A pseudospin-9/2 Bose gas with collision energies 0, 1, 5, 5, 7: bounds for all particle numbers

N bosons share the 10 states of a pseudospin f = 9/2, such as the lowest Landau level of a sphere with 9 vortices. With n_F the number of pairs of total spin F = 1, 3, 5, 7, 9,
H = n₃ + 5 n₅ + 5 n₇ + 7 n₉.
Bound the ground-state energy E_N for every N, and the energy per pair e = lim 2E_N/N².

Bounds are rounded outwards (lower ones down, upper ones up).

The energy per pair is linear in the fractions x_F of pairs with each F, and any condensate bounds it from above. In one Zeeman state the x_F are squared Clebsch–Gordan coefficients, and the energies are about 7 for |9/2⟩, 6.059 for |7/2⟩, 5.847 for |5/2⟩, 4.828 for |3/2⟩ and 4.409 for |1/2⟩. The lowest has x = (5/33, 20/143, 2/13, 1400/7293, 882/2431). Among all superpositions of two Zeeman states, the following have the two lowest interior minima. The state √p |9/2⟩ + √(1 − p) |−9/2⟩ has 7 p² + 7 (1 − p)² + (21898/12155) p(1 − p), which is 48017/12155 ≤ 3.951 at p = 1/2. The state √p |3/2⟩ + √(1 − p) |−1/2⟩ has at most 4.8278 p² + 4.4087 (1 − p)² + 7.6796 p(1 − p), which is at most 4.201 at p = 0.365. A search over all 10 amplitudes finds nothing below the best of these, so e ≤ 3.951, with x ≈ (0.245, 0.206, 0.046, 0.003, 0.500).

For k = 1, …, 9, the rank-k multipole's square, N + 2 Σ R_k(F) n_F with the 6j symbol R_k(F) = 10{9/2 9/2 F; 9/2 9/2 k}, isn't negative. So G_k = Σ R_k(F) x_F ≥ −1/(N − 1), which tends to 0. Minimizing over the x_F under such conditions bounds e from below. Start from e ≥ 0 at x₁ = 1, and each time impose the violated one that gains most. Bounds come from the unrounded minima.
1. G₁ = (−95 x₁ − 75 x₃ − 39 x₅ + 13 x₇ + 81 x₉)/99 is −95/99 there. Imposing G₁ ≥ 0 gives e ≥ 3.778, at x₁ = 81/176 and x₉ = 95/176. In its place, G₃ (which was −0.76) would give 0.891, G₈ (which was −0.45) would give 0.481 and G₅ (which was −0.39) would give 0.466.
2. G₃ = (−4550 x₁ + 555 x₃ + 2709 x₅ − 1568 x₇ + 1764 x₉)/6006 is −0.190 there. Imposing G₃ ≥ 0 gives e ≥ 3.831, at x₁ ≈ 0.2295, x₃ ≈ 0.2603 and x₉ ≈ 0.5102. In its place, G₈ (which was −0.21) would give 3.826 and G₅ (which was −0.16) would give 3.819.
3. G₇ = (5746 x₁ − 11424 x₃ + 19176 x₅ + 4603 x₇ + 81 x₉)/43758 is −0.0369 there. Imposing G₇ ≥ 0 gives e ≥ 3.948, at x₁ ≈ 0.24700, x₃ ≈ 0.20513, x₅ ≈ 0.04607 and x₉ ≈ 0.50180. In its place, G₆ (which was −0.0084) would give 3.871.
4. G₅ = (−338 x₁ + 387 x₃ − 339 x₅ + 376 x₇ + 36 x₉)/858 is −0.00193 there. Imposing G₅ ≥ 0 gives e ≥ 3.950, at x₁ ≈ 0.245, x₃ ≈ 0.206, x₅ ≈ 0.046, x₇ ≈ 0.003 and x₉ ≈ 0.500. In its place, G₈ (which was −0.00080) would give 3.949.
All 9 now hold. As Σ x_F = 1,
x₃ + 5 x₅ + 5 x₇ + 7 x₉ = 48017/12155 + (17302/5525) G₁ + (13657/9350) G₃ + (3412/715) G₇ + (2611/2210) G₅,
so for every N, (48017/12155) N(N − 1) − (11653/1105) N ≤ 2E_N ≤ (48017/12155) N(N − 1).

The two sides meet: e = 48017/12155, against a mean of 54/11 over all pair states. So the condensate √(1/2) |9/2⟩ + √(1/2) |−9/2⟩ is a global minimum, and any other also has G₁ = G₃ = G₅ = G₇ = 0. Unrounded, the best condensate has, for k ≤ 8, G₁ = 0, G₂ ≈ 0.55, G₃ = 0, G₄ ≈ 0.13, G₅ = 0, G₆ ≈ 0.010, G₇ = 0, G₈ ≈ 0.00021.

At finite N, the bounds on E_N are:
N | ≥ (same certificate) | ≥ (linear program at this N) | ≤ (diagonalization) | ≤ (condensate)
5 | 13.1 | 28.1 | 30.7 | 39.6
6 | 27.6 | 45.3 | 46.4 | 59.3
8 | 68.4 | 91.0 | 93.0 | 110.7
9 | 94.7 | 119.7 | 124.5 | 142.3
12 | 197.4 | 228.5 | 234.2 | 260.8